Density-matrix bounds for HSiO as O–Si–H bends, (5e, 4o)

The model geometry is Cs, with these bond lengths in Å: Si–O 1.54; Si–H 1.54. Angle: H–Si–O 119°. From there the angle O–Si–H is set to θ = 90°, 105°, 120°, 135°, 150°, 165° and 180°. At each point H is the Coulomb Hamiltonian of 5 electrons in the 4 natural orbitals of a ²A′ CASSCF/def2-SVP solution, with 9 inner orbitals (8 a′, 1 a″) kept full. This finite model is defined by its integrals in double precision, and its lower bounds say nothing about the continuum.

Orbitals at 120° (Cs labels; main atomic weights):
1 (a′): in-plane π(Si–O); O 2p 73%, Si 3p 15%
2 (a″): π(Si–O); O 2p 74%, Si 3p 25%
3 (a′): σ*(Si–O, Si–H); Si 3p 39%, Si 3s 28%, O 2p 20%
4 (a″): π*(Si–O); Si 3p 71%, O 2p 25%

E(θ) is H's lowest doublet eigenvalue, in millihartree (mEh) from −364.148 hartree. The correlation energy will mean its depth below Φ, the high-spin determinant of these orbitals with most weight in that state. How do the lower bounds hold up along this path, and what do they prove about its shape?

Energy bounds are rounded outwards (lower ones down, upper ones up). The gaps and percentages that follow come from the printed numbers, and are rounded up where marked ≤.

⟨H⟩ is linear in the one- and two-electron density matrices (the moments), so its minimum under conditions that every state obeys is a lower bound, here certified in interval arithmetic. The minimizing moments are called the optimum. With annihilators a, occupations n = a†a and their total N, ⟨B†B⟩ ≥ 0 for any linear combination B of monomials aa (D), a†a† (Q) or a†a (G). For aaa (T1) or a†aa (T2), the three-electron terms cancel in ⟨B†B + BB†⟩ ≥ 0. With S_z = S = 1/2, the sum rules are ⟨X(N↑ − 3)⟩ = ⟨X(N↓ − 2)⟩ = ⟨XS₊⟩ = 0 for X = 1 or a†a.

Full CI gives the trial state Ψ (²A′), which is numerically exact, so the gaps below are the lower bounds' own slack.
θ | natural occupations | weight of Φ | correlation energy | E ≤
90° | 1.95 1.92 1.05 0.08 | 0.94 | 49.1 | −32.395
105° | 1.96 1.91 1.04 0.10 | 0.93 | 51.3 | −42.427
120° | 1.97 1.91 1.03 0.09 | 0.94 | 46.3 | −46.203
135° | 1.98 1.92 1.02 0.09 | 0.95 | 42.5 | −41.140
150° | 1.98 1.92 1.01 0.08 | 0.95 | 40.5 | −26.811
165° | 1.99 1.92 1.01 0.08 | 0.95 | 39.7 | −3.273
180° | 1.99 1.91 1.01 0.10 | 0.94 | 42.6 | 25.499

Lower bounds, with each gap as a share of the correlation energy:
θ | DQ | DQG | DQG+T1 | DQG+T1+T2
90° | −101.0 (140%) | −33.698 (2.7%) | −32.396 (≤ 0.0021%) | −32.396 (≤ 0.0021%)
105° | −102.8 (118%) | −43.235 (1.6%) | −42.428 (≤ 0.0020%) | −42.428 (≤ 0.0020%)
120° | −96.9 (109%) | −46.704 (1.1%) | −46.204 (≤ 0.0022%) | −46.204 (≤ 0.0022%)
135° | −84.5 (102%) | −41.496 (0.84%) | −41.141 (≤ 0.0024%) | −41.141 (≤ 0.0024%)
150° | −64.9 (94%) | −27.091 (0.69%) | −26.812 (≤ 0.0025%) | −26.812 (≤ 0.0025%)
165° | −37.3 (86%) | −3.509 (0.59%) | −3.274 (≤ 0.0026%) | −3.274 (≤ 0.0026%)
180° | −2.1 (65%) | 25.321 (0.42%) | 25.498 (≤ 0.0024%) | 25.498 (≤ 0.0024%)
mean seconds | 0.02 | 0.05 | 0.06 | 0.1

Next is the DQG optimum, uncertified. An eigenvalue is the least value of a condition's mean square over B with coefficients of norm 1 (– if above −10⁻⁵).
θ | DQG gap | largest difference from Ψ's occupations | T1 eigenvalue | T2 eigenvalue | gap closed by T1
90° | 1.303 | 0.0060 | −0.0046 | −0.0058 | 99.9%
105° | 0.808 | 0.0024 | −0.0024 | −0.0026 | 99.9%
120° | 0.501 | 0.0013 | −0.0015 | −0.0016 | 99.8%
135° | 0.356 | 0.0009 | −0.0010 | −0.0012 | 99.7%
150° | 0.280 | 0.0007 | −0.00080 | −0.00095 | 99.6%
165° | 0.236 | 0.0006 | −0.00069 | −0.00083 | 99.6%
180° | 0.178 | 0.0006 | −0.00068 | −0.00080 | 99.4%

At 90°, where the DQG gap is largest in mEh, Ψ has the leading weights |2210⟩ 0.936, |1121⟩ 0.044, |2012⟩ 0.015 (digits are occupations of that point's natural orbitals, in order). The DQG optimum violates T1, for example on orbitals 1 [in-plane π(Si–O)], 2 [π(Si–O)], 3 [in-plane π*(Si–O)] and 4 [π*(Si–O)]. Take B₁ = a₄↓a₄↑a₃↓ and B₂ = a₄↓a₂↑a₁↓ (braces are anticommutators).
rounded mean of | Ψ | DQG
{B₁†, B₁} = n₃↓n₄↑n₄↓ + (1−n₃↓)(1−n₄↑)(1−n₄↓) = 1 − n₃↓ − n₄↑ − n₄↓ + n₃↓n₄↑ + n₃↓n₄↓ + n₄↑n₄↓ | 0.9384 | 0.9352
{B₂†, B₂} = n₁↓n₂↑n₄↓ + (1−n₁↓)(1−n₂↑)(1−n₄↓) | 0.0268 | 0.0280
{B₁†, B₂} = [n₄↓ + (1−n₄↓)]a†₃↓a†₄↑a₂↑a₁↓ = a†₃↓a†₄↑a₂↑a₁↓ | 0.1578 | 0.1650
In the last column the cross term's size exceeds the Cauchy–Schwarz limit √(0.9352×0.0280) = 0.1618. For B = B₁ − 6B₂, ⟨B†B + BB†⟩ = 0.9352 + 36×0.0280 − 12×0.1650 = −0.0368, against 0.0096 in Ψ. Alone, this 2×2 block gives E ≥ −33.660, closing 2.9% of the gap.

At 120°, Ψ has the leading weights |2210⟩ 0.940, |2012⟩ 0.028, |1121⟩ 0.024. The DQG optimum violates T1, for example on orbitals 1 [in-plane π(Si–O)], 2 [π(Si–O)], 3 [σ*(Si–O, Si–H)] and 4 [π*(Si–O)]. Take B₁ = a₂↓a₂↑a₁↓, B₂ = a₄↓a₂↑a₁↓ and B₃ = a₄↓a₃↓a₂↑.
rounded mean of | Ψ | DQG
{B₁†, B₁} = n₁↓n₂↑n₂↓ + (1−n₁↓)(1−n₂↑)(1−n₂↓) = 1 − n₁↓ − n₂↑ − n₂↓ + n₁↓n₂↑ + n₁↓n₂↓ + n₂↑n₂↓ | 0.9432 | 0.9415
{B₂†, B₂} = n₁↓n₂↑n₄↓ + (1−n₁↓)(1−n₂↑)(1−n₄↓) | 0.0148 | 0.0157
{B₃†, B₃} = n₂↑n₃↓n₄↓ + (1−n₂↑)(1−n₃↓)(1−n₄↓) | 0.0090 | 0.0093
{B₁†, B₂} = [n₁↓n₂↑ − (1−n₁↓)(1−n₂↑)]a†₂↓a₄↓ = −(1 − n₁↓ − n₂↑)a†₂↓a₄↓ | −0.0078 | −0.0079
{B₁†, B₃} = −[n₂↑ + (1−n₂↑)]a†₁↓a†₂↓a₄↓a₃↓ = −a†₁↓a†₂↓a₄↓a₃↓ | 0.0842 | 0.0903
{B₂†, B₃} = −[n₂↑n₄↓ − (1−n₂↑)(1−n₄↓)]a†₁↓a₃↓ = (1 − n₂↑ − n₄↓)a†₁↓a₃↓ | −0.0053 | −0.0056
For B = B₁ − 3B₂ − 9B₃, the last column gives ⟨B†B + BB†⟩ = 0.9415 + 9×0.0157 + 81×0.0093 + 6×0.0079 − 18×0.0903 − 54×0.0056 = −0.0443, against 0.0504 in Ψ. Alone, this 3×3 block gives E ≥ −46.640, closing 13% of the gap.

At 180°, Ψ has the leading weights |2210⟩ 0.941, |2012⟩ 0.036, |2111⟩ 0.011. The DQG optimum violates T1, for example on orbitals 1 [σ(Si–O)], 2 [π(Si–O)], 3 [σ*(Si–O, Si–H)] and 4 [π*(Si–O)]. Take B₁ = a₂↓a₂↑a₁↓, B₂ = a₄↑a₃↓a₂↓ and B₃ = a₄↓a₃↓a₂↑.
rounded mean of | Ψ | DQG
{B₁†, B₁} = n₁↓n₂↑n₂↓ + (1−n₁↓)(1−n₂↑)(1−n₂↓) = 1 − n₁↓ − n₂↑ − n₂↓ + n₁↓n₂↑ + n₁↓n₂↓ + n₂↑n₂↓ | 0.94210 | 0.94195
{B₂†, B₂} = n₂↓n₃↓n₄↑ + (1−n₂↓)(1−n₃↓)(1−n₄↑) | 0.00766 | 0.00786
{B₃†, B₃} = n₂↑n₃↓n₄↓ + (1−n₂↑)(1−n₃↓)(1−n₄↓) | 0.00474 | 0.00472
{B₁†, B₂} = [n₂↓ + (1−n₂↓)]a†₁↓a†₂↑a₄↑a₃↓ = a†₁↓a†₂↑a₄↑a₃↓ | −0.07753 | −0.07985
{B₁†, B₃} = −[n₂↑ + (1−n₂↑)]a†₁↓a†₂↓a₄↓a₃↓ = −a†₁↓a†₂↓a₄↓a₃↓ | 0.04780 | 0.05131
{B₂†, B₃} = [n₃↓ + (1−n₃↓)]a†₂↓a†₄↑a₄↓a₂↑ = a†₂↓a†₄↑a₄↓a₂↑ | −0.00221 | −0.00240
For B = B₁ + 7B₂ − 6B₃, the last column gives ⟨B†B + BB†⟩ = 0.94195 + 49×0.00786 + 36×0.00472 − 14×0.07985 − 12×0.05131 + 84×0.00240 = −0.03501, against 0.01470 in Ψ. Alone, this 3×3 block gives E ≥ 25.455, closing 75% of the gap.

One point's lower bound and another's upper bound enclose E(180°) − E(120°), which the trial energies put at 71.702.
conditions | at least | at most | width over that
DQG | 25.321 − (−46.203) = 71.524 | 25.499 − (−46.704) = 72.203 | 0.95%
DQG+T1 | 25.498 − (−46.203) = 71.701 | 25.499 − (−46.204) = 71.703 | 0.0028%
DQG+T1+T2 | 25.498 − (−46.203) = 71.701 | 25.499 − (−46.204) = 71.703 | 0.0028%
DQG proves that 120° is the lowest of these points in this orbital space, whereas DQ cannot rule out 90°, 105°, 135° or 150°.